Order of two Bloch levels at X in a rectangular lattice with plane group pg

A particle in the infinite continuum has H = −∇² + V, with

V = −0.6 C₁ + 0.8 C₂ + 0.6 C₃
C₁ = cos x
C₂ = sin x cos y
C₃ = cos x sin 2y

The coordinates are the phases bᵢ·r of the cell's reciprocal basis, so ∇² = ∂x² + 0.75∂y², with energies in units of ħ²b₁²/2m. Reciprocal vectors G = (h, j) have integer entries, and |G|² = h² + 0.75j².

At Bloch vector k = (1/2, 0), sector A is odd under (x, y) → (−x, y + π). Sector B is even under (−x, y + π). Bound their lowest levels, E_A and E_B, and Δ = E_B − E_A.

Bounds are rounded outwards (lower ones down, upper ones up). Percentages and bounds on Δ come from the printed numbers.

Term by term V ≥ −(0.6×1 + 0.8×1 + 0.6×1) = −2, and subdividing the cell proves V ≥ v = −1.34.

Sector A has symmetrized waves of kinetic energy 0.25, 1, 1, …, of which twelve are needed.

function | kinetic energy t | mean square
f₁ = sin(x/2) | 0.25 | 1/2
f₂ = cos(x/2) cos y | 1 | 1/4
f₃ = cos(x/2) sin y | 1 | 1/4
f₄ = sin(3x/2) | 2.25 | 1/2
f₅ = cos(3x/2) cos y | 3 | 1/4
f₆ = cos(3x/2) sin y | 3 | 1/4
f₇ = sin(x/2) sin 2y | 3.25 | 1/4
f₈ = sin(x/2) cos 2y | 3.25 | 1/4
f₉ = sin(3x/2) sin 2y | 5.25 | 1/4
f₁₀ = sin(3x/2) cos 2y | 5.25 | 1/4
f₁₁ = cos(x/2) sin 3y | 7 | 1/4
f₁₂ = cos(3x/2) sin 3y | 9 | 1/4

C₁f₁ = −(1/2) f₁ + (1/2) f₄
C₂f₁ = (1/2) f₂ − (1/2) f₅
C₃f₁ = −(1/2) f₇ + (1/2) f₉
Vf₁ = 0.3 f₁ + 0.4 f₂ − 0.3 f₄ − 0.4 f₅ − 0.3 f₇ + 0.3 f₉
C₁f₂ = (1/2) f₂ + (1/2) f₅
C₂f₂ = (1/4) f₁ + (1/4) f₄ + (1/4) f₈ + (1/4) f₁₀
C₃f₂ = (1/4) f₃ + (1/4) f₆ + (1/4) f₁₁ + (1/4) f₁₂
Vf₂ = 0.2 f₁ − 0.3 f₂ + 0.15 f₃ + 0.2 f₄ − 0.3 f₅ + 0.15 f₆ + 0.2 f₈ + 0.2 f₁₀ + 0.15 f₁₁ + 0.15 f₁₂

So f₁ has energy θ = 0.25 + 0.3 = 0.55, and squared couplings (after normalization) w₂ = 0.4²/2 = 0.08, w₄ = 0.3² = 0.09, w₅ = 0.4²/2 = 0.08, w₇ = 0.3²/2 = 0.045 and w₉ = 0.3²/2 = 0.045. Orthogonal to f₁ and f₂, H ≥ t + v ≥ 1 − 1.34 = −0.34. So E = −0.369 is a lower bound if the Schur complement of H − E on f₁ and f₂ is nonnegative. Each other function lowers that by at most the product of its couplings over t + v − E, which leaves 1/2 × [[a, b], [b, c]], with
a = 0.919 − 0.09/1.279 − 0.08/2.029 − 0.045/2.279 − 0.045/4.279 ≥ 0.7789
c = 0.5345 − 0.01125/0.029 − 0.04/1.279 − 0.05625/2.029 − 0.02/2.279 − 0.02/4.279 − 0.01125/6.029 − 0.01125/8.029 ≥ 0.0708
|b| = |0.2 + 0.06/1.279 − 0.06/2.029| ≤ 0.2174
As a > 0 and ac ≥ b², E_A ≥ −0.369. From above, f₁ + u f₂ has energy (0.55 + 0.4 u + 0.35 u²)/(1 + 0.5 u²), and u = −1.1 gives E_A ≤ 0.333.

Sector B starts at t = 0.25, 1, 1, …, of which twelve are needed.

function | t | mean square
g₁ = cos(x/2) | 0.25 | 1/2
g₂ = sin(x/2) sin y | 1 | 1/4
g₃ = sin(x/2) cos y | 1 | 1/4
g₄ = cos(3x/2) | 2.25 | 1/2
g₅ = sin(3x/2) sin y | 3 | 1/4
g₆ = sin(3x/2) cos y | 3 | 1/4
g₇ = cos(x/2) cos 2y | 3.25 | 1/4
g₈ = cos(x/2) sin 2y | 3.25 | 1/4
g₉ = cos(3x/2) cos 2y | 5.25 | 1/4
g₁₀ = cos(3x/2) sin 2y | 5.25 | 1/4
g₁₁ = sin(x/2) sin 3y | 7 | 1/4
g₁₂ = sin(3x/2) sin 3y | 9 | 1/4

C₁g₁ = (1/2) g₁ + (1/2) g₄
C₂g₁ = (1/2) g₃ + (1/2) g₆
C₃g₁ = (1/2) g₈ + (1/2) g₁₀
Vg₁ = −0.3 g₁ + 0.4 g₃ − 0.3 g₄ + 0.4 g₆ + 0.3 g₈ + 0.3 g₁₀
C₁g₃ = −(1/2) g₃ + (1/2) g₆
C₂g₃ = (1/4) g₁ − (1/4) g₄ + (1/4) g₇ − (1/4) g₉
C₃g₃ = −(1/4) g₂ + (1/4) g₅ − (1/4) g₁₁ + (1/4) g₁₂
Vg₃ = 0.2 g₁ − 0.15 g₂ + 0.3 g₃ − 0.2 g₄ + 0.15 g₅ − 0.3 g₆ + 0.2 g₇ − 0.2 g₉ − 0.15 g₁₁ + 0.15 g₁₂

Here θ = 0.25 − 0.3 = −0.05, and w₃ = 0.4²/2 = 0.08, w₄ = 0.3² = 0.09, w₆ = 0.4²/2 = 0.08, w₈ = 0.3²/2 = 0.045 and w₁₀ = 0.3²/2 = 0.045. Keeping g₁ and g₃, with E = −0.361 below 1 − 1.34:
a = 0.311 − 0.09/1.271 − 0.08/2.021 − 0.045/2.271 − 0.045/4.271 ≥ 0.1702
c = 0.8305 − 0.01125/0.021 − 0.04/1.271 − 0.05625/2.021 − 0.02/2.271 − 0.02/4.271 − 0.01125/6.021 − 0.01125/8.021 ≥ 0.2187
|b| = |0.2 − 0.06/1.271 + 0.06/2.021| ≤ 0.1825
As a > 0 and ac ≥ b², E_B ≥ −0.361. From above, g₁ + u g₃ has energy (−0.05 + 0.4 u + 0.65 u²)/(1 + 0.5 u²), and u = −0.28 gives E_B ≤ −0.106.

So far −0.694 ≤ Δ ≤ 0.263, which leaves the order open. Now let P project on a sector's n functions of least kinetic energy, listed above or not. Ritz's upper bound ignores the rest. Schur's lower bound keeps the couplings to them, but lowers V to −1.34 among them. Aronszajn's lowers W = V + 1.34 ≥ 0 to WP(PWP)⁻¹PW, and also bounds the second level, which Temple's inequality needs.

sector | n | Ritz (upper) | Schur | Aronszajn | Temple | (upper − best lower)/splitting | time
A | 1 | 0.55 | −0.44 | −0.38 | no bound | 236% | 3 ms
A | 3 | 0.31 | 0.06 | 0.11 | −1.50 | 51% | 4 ms
A | 8 | 0.215 | 0.194 | 0.195 | −0.034 | 5.1% | 3 ms
A | 19 | 0.198427 | 0.198375 | 0.198376 | 0.196661 | 0.013% | 5 ms
A | 43 | 0.19838106 | 0.19838077 | 0.19838077 | 0.19836267 | 7.4×10⁻⁵% | 5 ms
B | 1 | −0.05 | −0.56 | −0.48 | no bound | 109% | 2 ms
B | 3 | −0.10 | −0.25 | −0.24 | −0.40 | 36% | 3 ms
B | 8 | −0.184 | −0.199 | −0.198 | −0.233 | 3.6% | 5 ms
B | 19 | −0.19513 | −0.19524 | −0.19524 | −0.19611 | 0.028% | 6 ms
B | 43 | −0.19523021 | −0.19523031 | −0.19523031 | −0.19523196 | 2.5×10⁻⁵% | 6 ms

Hence −0.39361137 ≤ Δ ≤ −0.39361098, and B is lower. Among all the levels at this k (uncertified), E_A is band 2 and E_B is band 1.

First-order perturbation theory gives Δ = −0.6. Second order gives 0.55 − 0.08/0.75 − 0.09/2 − 0.08/2.75 − 0.045/3 − 0.045/5 ≈ 0.345 for A, which is provably too high, by about 37% of |Δ|. For B it gives −0.05 − 0.08/0.75 − 0.09/2 − 0.08/2.75 − 0.045/3 − 0.045/5 ≈ −0.255, which is provably too low, by about 15% of |Δ|.

Against E_A ≈ 0.19838, at n = 8 the Ritz value, 0.21413, is 0.01575 too high and the Schur bound, 0.19423, is 0.00415 too low. The omitted part of the state has mean kinetic energy 5.8 and mean potential −0.3 (uncertified), where the bound assumes −1.34. Giving every omitted function the least of their kinetic energies, 5.25, makes the Schur bound 0.19093, which multiplies its error by 1.8. Using the floor −2 instead makes the Schur bound 0.19032, which multiplies its error by 1.9.